Testing a local energy checked on a grid for a particle on the 4-sphere

(a) A particle on the unit 4-sphere has H = −∇² + V with V = 16 cos θ + 2 cos³θ (ħ²/2m = 1), where θ is the angle from a pole. E₀ is its lowest energy. The ground state has no node, so work among functions of θ alone. Here ∇²ψ = ψ″ + 3ψ′ cot θ, with weight sin³θ. With c = cos θ ∈ [−1, 1], V = 2c³ + 16c. Let C be the least value of Hξ/ξ at c = −1, 0 and 1, where ξ > 0 has −ξ′/ξ = (2c − 1) sin θ. Prove or refute the claim E₀ ≥ C.
(b) As in (a), with V = 16 cos θ + 4 cos³θ (which becomes 4c³ + 16c) and −ξ′/ξ = −3 sin θ.
(c) As in (a), with V = 16 cos θ + 10 cos³θ (which becomes 10c³ + 16c) and −ξ′/ξ = (−4c² − 2) sin θ.

Bounds are rounded outwards (lower ones down, upper ones up). Gaps and percentages come from the rounded numbers as printed.

(a) The local energy is 2c³ + 16c + (10c² − 4c − 2) − (−4c⁴ + 4c³ + 3c² − 4c + 1) = 4c⁴ − 2c³ + 7c² + 16c − 3, with the values
  c = −1: 4 + 2 + 7 − 16 − 3 = −6
  c = 0: −3
  c = 1: 4 − 2 + 7 + 16 − 3 = 22
so C = −6. But at c = −1/2 it is 1/4 + 1/4 + 7/4 − 8 − 3 = −35/4, which is lower, so Barta's inequality with ξ does not give C.

Take ψ = 1 − 4c + 4c², so that ψ′ = (4 − 8c) sin θ. Averaging over the normalized measure, ⟨cⁿ⁺²⟩/⟨cⁿ⟩ = (n + 1)/(n + 5) and odd moments vanish, so ⟨c²⟩ = 1/5, ⟨c⁴⟩ = 3/35 and ⟨c⁶⟩ = 1/21. Then
  norm = ⟨16c⁴ − 32c³ + 24c² − 8c + 1⟩ = 48/35 + 24/5 + 1 = 251/35
  kinetic = ⟨−64c⁴ + 64c³ + 48c² − 64c + 16⟩ = −192/35 + 48/5 + 16 = 704/35
  potential = ⟨32c⁷ − 64c⁶ + 304c⁵ − 528c⁴ + 386c³ − 128c² + 16c⟩ = −64/21 − 1584/35 − 128/5 = −1552/21
and E₀ ≤ (704/35 − 1552/21)/(251/35) = −5648/753 < −7.50. That is less than C, so the claim is false.

A valid lower bound. For real W(θ), integrating ‖ψ′ + Wψ‖² by parts gives H = A†A + U, with A = d/dθ + W and U = V + div W − W², where div W = W′ + 3W cot θ. As A†A ≥ 0, E₀ ≥ inf U, and a number lies under U if the difference can be written with no negative term. With W = (bc + a) sin θ, U = b²c⁴ + (2ab + 2)c³ + (a² − b² + 5b)c² + (−2ab + 4a + 16)c − a² − b, and inf U is largest near a = −2.70 and b = −0.200. For W = (−21c/100 − 68/25) sin θ,
  div W = −21c²/20 − 272c/25 + 21/100 and W² = −441c⁴/10000 − 714c³/625 − 73543c²/10000 + 714c/625 + 4624/625
  U = 441c⁴/10000 + 1964c³/625 + 63043c²/10000 + 2486c/625 − 17971/2500
  U + 8 = (c + 1/2)²[(c + 1)(441c/10000 + 15271/5000) + 5631/40000] + (161c/20000 + 2057/160000) ≥ 0
so E₀ ≥ −8.

So −8.00 ≤ E₀ ≤ −7.50, a gap of 5.0% of the zero-point energy (10.1). Numerically (uncertified) E₀ ≈ −7.912. On the same scale the lower bound misses it by 0.87%, and the upper by 4.1%. C = −6 lies above the numerical E₀ by 19% of that scale.

(b) The local energy is 4c³ + 16c + (−12c) − (9 − 9c²) = 4c³ + 9c² + 4c − 9, with the values
  c = −1: −4 + 9 − 4 − 9 = −8
  c = 0: −9
  c = 1: 4 + 9 + 4 − 9 = 8
so C = −9. But at c = −1/4 it is −1/16 + 9/16 − 1 − 9 = −19/2, which is lower, so Barta's inequality with ξ does not give C.

With W = a sin θ, U = 4c³ + a²c² + (4a + 16)c − a², and inf U is largest near a = −2.80. For W = −(14/5) sin θ,
  div W = −56c/5 and W² = 196/25 − 196c²/25
  U = 4c³ + 196c²/25 + 24c/5 − 196/25
  U + 44/5 = 4c³ + 196c²/25 + 24c/5 + 24/25 = (c + 1)[4(c + 12/25)² + 24/625] ≥ 0
so E₀ ≥ −44/5 = −8.8. That exceeds C, so the claim is true here.

Upper bound. The mean energy of any trial state is at least E₀. Take ψ = 1 − 2c, so that ψ′ = 2 sin θ. Averaging over the normalized measure, ⟨cⁿ⁺²⟩/⟨cⁿ⟩ = (n + 1)/(n + 5) and odd moments vanish, so ⟨c²⟩ = 1/5 and ⟨c⁴⟩ = 3/35. Then
  norm = ⟨4c² − 4c + 1⟩ = 4/5 + 1 = 9/5
  kinetic = ⟨−4c² + 4⟩ = −4/5 + 4 = 16/5
  potential = ⟨16c⁵ − 16c⁴ + 68c³ − 64c² + 16c⟩ = −48/35 − 64/5 = −496/35
and E₀ ≤ (16/5 − 496/35)/(9/5) = −128/21 < −6.09.

A more flexible state does better. Take ψ = 1 − 4c + 4c², so that ψ′ = (4 − 8c) sin θ. With ⟨c⁶⟩ = 1/21 as well,
  norm = ⟨16c⁴ − 32c³ + 24c² − 8c + 1⟩ = 48/35 + 24/5 + 1 = 251/35
  kinetic = ⟨−64c⁴ + 64c³ + 48c² − 64c + 16⟩ = −192/35 + 48/5 + 16 = 704/35
  potential = ⟨64c⁷ − 128c⁶ + 352c⁵ − 544c⁴ + 388c³ − 128c² + 16c⟩ = −128/21 − 1632/35 − 128/5 = −8224/105
and E₀ ≤ (704/35 − 8224/105)/(251/35) = −6112/753 < −8.11.

So −8.80 ≤ E₀ ≤ −8.11, a gap of 6.1% of the zero-point energy (11.3). Numerically (uncertified) E₀ ≈ −8.702. On the same scale the lower bound misses it by 0.87%, and the upper bounds −6.09 and −8.11 by 23% and 5.2%. C = −9 lies below the numerical E₀ by 2.6% of that scale.

(c) The local energy is 10c³ + 16c + (−24c³) − (−16c⁶ + 12c² + 4) = 16c⁶ − 14c³ − 12c² + 16c − 4, with the values
  c = −1: 16 + 14 − 12 − 16 − 4 = −2
  c = 0: −4
  c = 1: 16 − 14 − 12 + 16 − 4 = 2
so C = −4. But at c = −1/2 it is 1/4 + 7/4 − 3 − 8 − 4 = −13, which is lower, so Barta's inequality with ξ does not give C.

Take ψ = 1 − 2c, so that ψ′ = 2 sin θ. Averaging over the normalized measure, ⟨cⁿ⁺²⟩/⟨cⁿ⟩ = (n + 1)/(n + 5) and odd moments vanish, so ⟨c²⟩ = 1/5 and ⟨c⁴⟩ = 3/35. Then
  norm = ⟨4c² − 4c + 1⟩ = 4/5 + 1 = 9/5
  kinetic = ⟨−4c² + 4⟩ = −4/5 + 4 = 16/5
  potential = ⟨40c⁵ − 40c⁴ + 74c³ − 64c² + 16c⟩ = −24/7 − 64/5 = −568/35
and E₀ ≤ (16/5 − 568/35)/(9/5) = −152/21 < −7.2. That is less than C, so the claim is false.

A valid lower bound. With W = a sin θ, U = 10c³ + a²c² + (4a + 16)c − a², and inf U is largest near a = −3.47. For W = −(69/20) sin θ,
  div W = −69c/5 and W² = 4761/400 − 4761c²/400
  U = 10c³ + 4761c²/400 + 11c/5 − 4761/400
  U + 61/5 = 10c³ + 4761c²/400 + 11c/5 + 119/400 = (c + 1)[10(c + 1/10)² + (79/400 − 39c/400)] ≥ 0
so E₀ ≥ −61/5 = −12.2.

So −12.2 ≤ E₀ ≤ −7.2, a gap of 34% of the zero-point energy (14.7). Numerically (uncertified) E₀ ≈ −11.32. On the same scale the lower bound misses it by 6.0%, and the upper by 28%. C = −4 lies above the numerical E₀ by 50% of that scale.